A moment bootstrap for the t–J model on the decorated honeycomb lattice at n = 3/5

Spin-½ electrons move on an infinite two-dimensional lattice with sites A, B, C, D and E in each cell, and the operators c are projected so that no site is doubly occupied. Each cell's bonds, with the far end's cell offset in brackets, are A–C, B–C, B–D, B–E, D–A(1,0), E–A(0,1). Coordination numbers are 3 for A and B, and 2 for C, D and E.

  H = Σ_bonds [−t T_ij + J(S_i·S_j − (1/4) n_i n_j)],

with T_ij = Σ_σ (c†_iσ c_jσ + h.c.), n_i = n_i↑ + n_i↓ and S_i the spin at i. Here t = 1 and J = 1. There are n = 3/5 electrons per site, or 3 per cell, and e is the ground-state energy per site. Which families of operators raise the lower bound on e most?

Bounds on e are rounded outwards (lower ones down, upper ones up), and a tiny safety margin can shift even round values. Gaps and percentages come from the rounded bounds.

For any operators O_a, the matrix ⟨O_a† O_b⟩ is positive semidefinite. The expectation values (moments) of a ground state averaged over the symmetries of H obey this. So the least energy of all symmetric moments that do, and that have the given density, is a lower bound, which a sum of squares certifies. Sites are named by position, so B10 is site B of cell (1,0). The equations of motion
  [c↑(A11), H] = −[c↑(D01) + c↑(E10) + c↑(C11)] − 0.25 [n(D01) + n(E10) + n(C11)] c↑(A11) + 0.5([S(D01) + S(E10) + S(C11)]·σ c(A11))↑ + 0.5 n(A11) [c↑(D01) + c↑(E10) + c↑(C11)] − (S(A11)·σ [c(D01) + c(E10) + c(C11)])↑,
  [c↑(C00), H] = −[c↑(A00) + c↑(B00)] − 0.25 [n(A00) + n(B00)] c↑(C00) + 0.5([S(A00) + S(B00)]·σ c(C00))↑ + 0.5 n(C00) [c↑(A00) + c↑(B00)] − (S(C00)·σ [c(A00) + c(B00)])↑
suggest which O to try, with σ the Pauli matrices.

Positive density matrices on single bonds, kept throughout, give e ≥ −1.2001. At that optimum the amplitudes g = ⟨c†_i↑ c_j↑⟩ around site A have Σg² = 3 × 0.200² ≈ 0.120, within Pauli's limit ⟨n↑⟩(1 − ⟨n↑⟩) = 0.300 × 0.700 ≈ 0.210. Operators are taken from windows: those of radius 0 to 8, counted in bonds, around the site C00 hold 1, 3, 7, 11, …, 51 and 69 sites. Taking as O every c_i and c†_i in the largest window gives −1.1830. That optimum has Σg² = 3 × 0.1894² ≈ 0.108. The site is empty, spin up or spin down with probabilities 0.336, 0.332 and 0.332, and Cauchy–Schwarz limits Σg² to 0.336 × 0.332 ≈ 0.112. With windows of radius 0, 1, 2, 3, 5 and 8 this bound is −1.2001, −1.2001, −1.1974, −1.1897, −1.1841 and −1.1830.

Upper bounds come from trial states. Uncorrelated sites, filled at random, have energy −0.108. A Fermi sea with one fixed spin direction on each site (a net spin of 0.30 per site) gives e ≤ −0.6542. Separate strips holding 17/18 of the bonds, in matrix-product states of bond dimension 120, give e ≤ −0.8401. A gap is the distance from a lower bound to −0.8401, relative to the energy −0.108 + 0.8401 = 0.7321 gained over the uncorrelated sites.

Each round now tries every remaining family and keeps the best. One-site operators fill the window of radius 5, and the others that of radius 4, which has 18 bonds. Here a pair i, j is a bond; a triple i, j, k is any three connected sites; l is two bonds from i; ñ_i = n_i − 2/3. Adjoints and all spin components are included. The 5-site ρ is the density matrix of the sites A00 B00 C00 D00 E00. A ground state also has ⟨[H, O]⟩ = 0, which is tried for number-conserving O of low degree whose equation needs no new moments. Each entry is the rise of the rounded lower bound, in percent of the distance 0.3429 from −1.1830 to the upper bound, and 0 stands for anything under 0.05.
family | new moments at first | round 1 | round 2 | round 3
{n_i, S_i, c†_i c_j} | 208 | 39.5 | 1.9 | 0
c_i c_j | 42 | 0 | 0 | 0
ñ_i c_j | 201 | 25.5 | 3.0 | 0.5
S_i c_j | 268 | 69.2 | 6.2 | kept
ñ_i ñ_j c_k | 553 | 10.4 | 1.2 | 0.6
c_i c_j c_k | 179 | 0 | 0.7 | 0
c_i c_l | 73 | 0 | 0 | 0
S_i c_l | 411 | 0 | 2.9 | 2.3
S_i S_l | 103 | 0 | 0 | 0
5-site ρ | 292 | 69.8 | kept | kept
⟨[H, O]⟩ = 0 | 0 | no equations | 0.8 | 0.1
Once 5-site ρ is in, the gain from S_i c_l grows from 0% to 2.9%. Once 5-site ρ is in, the gain from ⟨[H, O]⟩ = 0 grows from 0% to 0.8%. Most of what S_i c_j offered in round 1 is also supplied by 5-site ρ. Most of what {n_i, S_i, c†_i c_j} offered in round 1 is also supplied by 5-site ρ.

In the ladder each row adds to those above it. The last columns are some uncertified means at one optimum. Sums and limits use their unrounded values.
added | moments | largest matrix | seconds for this solve alone | lower bound | gap | T_ij | S_i·S_j | n_i n_j | Σg² | its Cauchy–Schwarz limit
bonds only | 5 | 2 | <0.1 | −1.2001 | 49% | 0.800 | −0.150 | 0.200 | 0.120 | 0.120
c_i | 78 | 69 | 0.2 | −1.1830 | 47% | 0.758 | −0.171 | 0.228 | 0.108 | 0.112
5-site ρ | 370 | 69 | 0.5 | −0.9435 | 14% | 0.586 | −0.128 | 0.289 | 0.064 | 0.118
S_i c_j | 616 | 105 | 1 | −0.9221 | 11% | 0.558 | −0.138 | 0.291 | 0.058 | 0.118
S_i c_l | 1277 | 151 | 6 | −0.9141 | 10% | 0.551 | −0.136 | 0.297 | 0.057 | 0.118

From the bound −0.9141 after round 3, leaving out c_i costs 0.0256; 5-site ρ costs 0.0205; S_i c_j costs 0.0194; S_i c_l costs 0.0080.

The gap 0.0740 of the best bound splits among the terms of H by the difference of their uncertified means:
term | coefficient per site | mean in the bound | in the best trial state | part of the gap
T_ij | −1.2 | 0.551 | 0.498 | 0.064
S_i·S_j | 1.2 | −0.136 | −0.124 | 0.014
n_i n_j | −0.3 | 0.297 | 0.311 | −0.004

Result: −0.9141 ≤ e ≤ −0.8401, a gap of 10%. The best mean-field energy found, −0.6542, is too high by 0.1859 to 0.2599.